Sturmian bounds for H₉⁸⁺ as a piece of the square lattice

Nuclei 1–9, each of charge 1, are fixed in the xy plane at (0,0), (0,1), (0,2), (1,2), (2,2), (2,3), (2,4), (3,4) and (4,4), in units of 0.5. An electron in ℝ³, at distances r₁, …, r₉ from them, has H = −½Δ − 1/r₁ − … − 1/r₉ in atomic units. We enclose its ground energy E.

Bounds are rounded outwards (lower ones down, upper ones up), and the ratios Mv/v up for E's lower bound and down for its upper one. Gaps and percentages of −E come from the printed bounds.

The point group C₂v makes the sites within {1,9}, {2,8}, {3,7} and {4,6} equivalent. The table gives the distances Rᵢⱼ, the potential of the other charges Zⱼ, and ⟨H⟩ (rounded up) in each nucleus's own 1s orbital. Distances, overlaps and matrices are shown rounded, but used unrounded.
site | to 1,9 | to 2,8 | to 3,7 | to 4,6 | to 5 | Σ Zⱼ/Rᵢⱼ | 1s energy
1 | 2.83 | 0.5, 2.5 | 1, 2.24 | 1.12, 1.80 | 1.41 | 6.36 | −5.10
2 | 0.5, 2.5 | 2.12 | 0.5, 1.80 | 0.707, 1.41 | 1.12 | 8.44 | −5.77
3 | 1, 2.24 | 0.5, 1.80 | 1.41 | 0.5, 1.12 | 1 | 8.60 | −5.99
4 | 1.12, 1.80 | 0.707, 1.41 | 0.5, 1.12 | 0.707 | 0.5 | 9.88 | −6.44
5 | 1.41 (×2) | 1.12 (×2) | 1 (×2) | 0.5 (×2) | – | 9.20 | −6.34
Site 4 gives E ≤ −6.44, and merging all 9 units of charge gives E ≥ −40.5.

In the inner product of −½Δ + k²/2, k/rᵢ = Σₙ Pᵢₙ/n, where Pᵢₙ projects on the n² Sturmians of shell n about site i (hydrogen orbitals, all with exponent k). So H ≥ −k²/2 exactly when K = Σ ZᵢPᵢₙ/n is at most k (Birman–Schwinger). Past shell N, replacing 1/n by 1/(N+1) raises K and gives a lower bound on E, while replacing it by 0 gives an upper bound. As Σₙ Pᵢₙ = 1, either leaves a finite matrix.

For N = 1, K ≤ 4.5 + ½Σ ZᵢPᵢ₁, and that sum's nonzero eigenvalues are those of Mᵢⱼ = S(Rᵢⱼ)Zⱼ, with the overlap S(R) = (1+kR)e^(−kR). For a positive v, the top one lies between the least and greatest (Mv)ᵢ/vᵢ (Collatz–Wielandt). At k = 5.4, S(0.5) = 0.249, S(0.707) = 0.106, S(1) = 0.029, S(1.12) = 0.017, S(1.41) = 0.0042, S(1.80) = 0.00064 and the rest are under 0.0005. Here are M, with its columns summed over equivalent sites, and a v:
M | 1,9 | 2,8 | 3,7 | 4,6 | 5 | v | Mv/v
1 | 1.000 | 0.249 | 0.029 | 0.017 | 0.004 | 1 | 1.300
2 | 0.249 | 1.000 | 0.249 | 0.110 | 0.017 | 1 | 1.625
3 | 0.029 | 0.249 | 1.004 | 0.265 | 0.029 | 1 | 1.577
4 | 0.017 | 0.110 | 0.265 | 1.106 | 0.249 | 1 | 1.748
5 | 0.008 | 0.034 | 0.058 | 0.497 | 1 | 1 | 1.598
So K ≤ 4.5 + 1.748/2 ≤ 5.4, and E ≥ −14.58.
For the upper bound, K ≥ Σ ZᵢPᵢ₁. At k = 2.9, S(0.5) = 0.575, S(0.707) = 0.392, S(1) = 0.215, S(1.12) = 0.166, S(1.41) = 0.084, S(1.80) = 0.033, S(2.12) = 0.015, S(2.24) = 0.011, S(2.5) = 0.0059 and S(2.83) = 0.0025. Here are M, with its columns summed over equivalent sites, and a v:
M | 1,9 | 2,8 | 3,7 | 4,6 | 5 | v | Mv/v
1 | 1.003 | 0.581 | 0.226 | 0.199 | 0.084 | 6 | 3.032
2 | 0.581 | 1.015 | 0.608 | 0.477 | 0.166 | 10 | 2.915
3 | 0.226 | 0.608 | 1.084 | 0.740 | 0.215 | 11 | 2.956
4 | 0.199 | 0.477 | 0.740 | 1.392 | 0.575 | 14 | 2.933
5 | 0.169 | 0.332 | 0.429 | 1.149 | 1 | 13 | 2.933
So K reaches 2.915 ≥ 2.9, and E ≤ −4.205.

More shells, with k tuned, give these bounds in interval arithmetic. Only functions invariant under C₂v are needed, as the ground state is positive.
N | functions | tail 9/(N+1) | lower | upper | gap/(−E) | time
1 | 5 | 9/2 | −14.2 | −4.2 | 111% | 20 ms
2 | 19 | 3 | −10.3 | −6.3 | 44% | 20 ms
3 | 47 | 9/4 | −9.40 | −7.73 | 18% | 20 ms
4 | 93 | 9/5 | −9.16 | −8.49 | 7.4% | 30 ms
6 | 258 | 9/7 | −9.07 | −8.95 | 1.3% | 60 ms
8 | 550 | 1 | −9.051 | −9.017 | 0.38% | 0.2 s
12 | 1659 | 9/13 | −9.0443 | −9.0370 | 0.081% | 2.4 s
From N = 8 to 12 the gap falls like N^−3.8. The upper bound passes site 4's −6.44 by N = 3. An uncertified Ritz calculation in 423 Gaussians gives −9.0416.

A cut only misprices the weight beyond it. Here, uncertified, are the N = 12 trial state's weights ⟨Pᵢₙ⟩ in percent, the Gaussians' ⟨1/rᵢ⟩ = −∂E/∂Zᵢ, and the same derivative of the N = 2 lower bound.
site | n=1 | 2 | 3 | 4 | 5 | 6 | n>6 | ⟨1/rᵢ⟩ | at N=2
1 | 1.8 | 9.0 | 21.7 | 27.6 | 20.5 | 10.1 | 9.3 | 0.746 | 1.23
2 | 9.7 | 22.5 | 28.6 | 21.3 | 10.4 | 3.9 | 3.6 | 1.06 | 1.52
3 | 17.1 | 32.1 | 28.0 | 14.9 | 4.7 | 1.6 | 1.6 | 1.30 | 1.69
4 | 42.0 | 36.0 | 16.2 | 3.6 | 1.3 | 0.3 | 0.6 | 1.82 | 2.14
5 | 35.9 | 43.8 | 15.4 | 3.5 | 0.6 | 0.4 | 0.4 | 1.74 | 2.00
So ⟨−½Δ⟩ ≈ −9.042 + 2×0.746 + 2×1.06 + 2×1.30 + 2×1.82 + 1.74 ≈ 2.6. Cutting only some sites from 8 shells to 2 drops the lower bound from −9.051 to −9.564 for {1,9} (5.7% of −E), −9.319 for {2,8} (3.0%), −9.200 for {3,7} (1.6%), −9.092 for {4,6} (0.45%) and −9.068 for {5} (0.19%).

Taking one nucleus away, with the others fixed, releases its repulsion less the rise in E:
removed | N | new E | repulsion lost | net energy released
1 | 8 | [−8.354, −8.332] | [6.3570, 6.3571] | [5.644, 5.675]
2 | 8 | [−8.133, −8.105] | [8.4418, 8.4419] | [7.502, 7.538]
3 | 8 | [−7.943, −7.911] | [8.6034, 8.6035] | [7.470, 7.510]
4 | 8 | [−7.521, −7.484] | [9.8790, 9.8791] | [8.318, 8.364]
5 | 10 | [−7.493, −7.477] | [9.2030, 9.2031] | [7.635, 7.660]
Losing nucleus 4 provably releases most among these.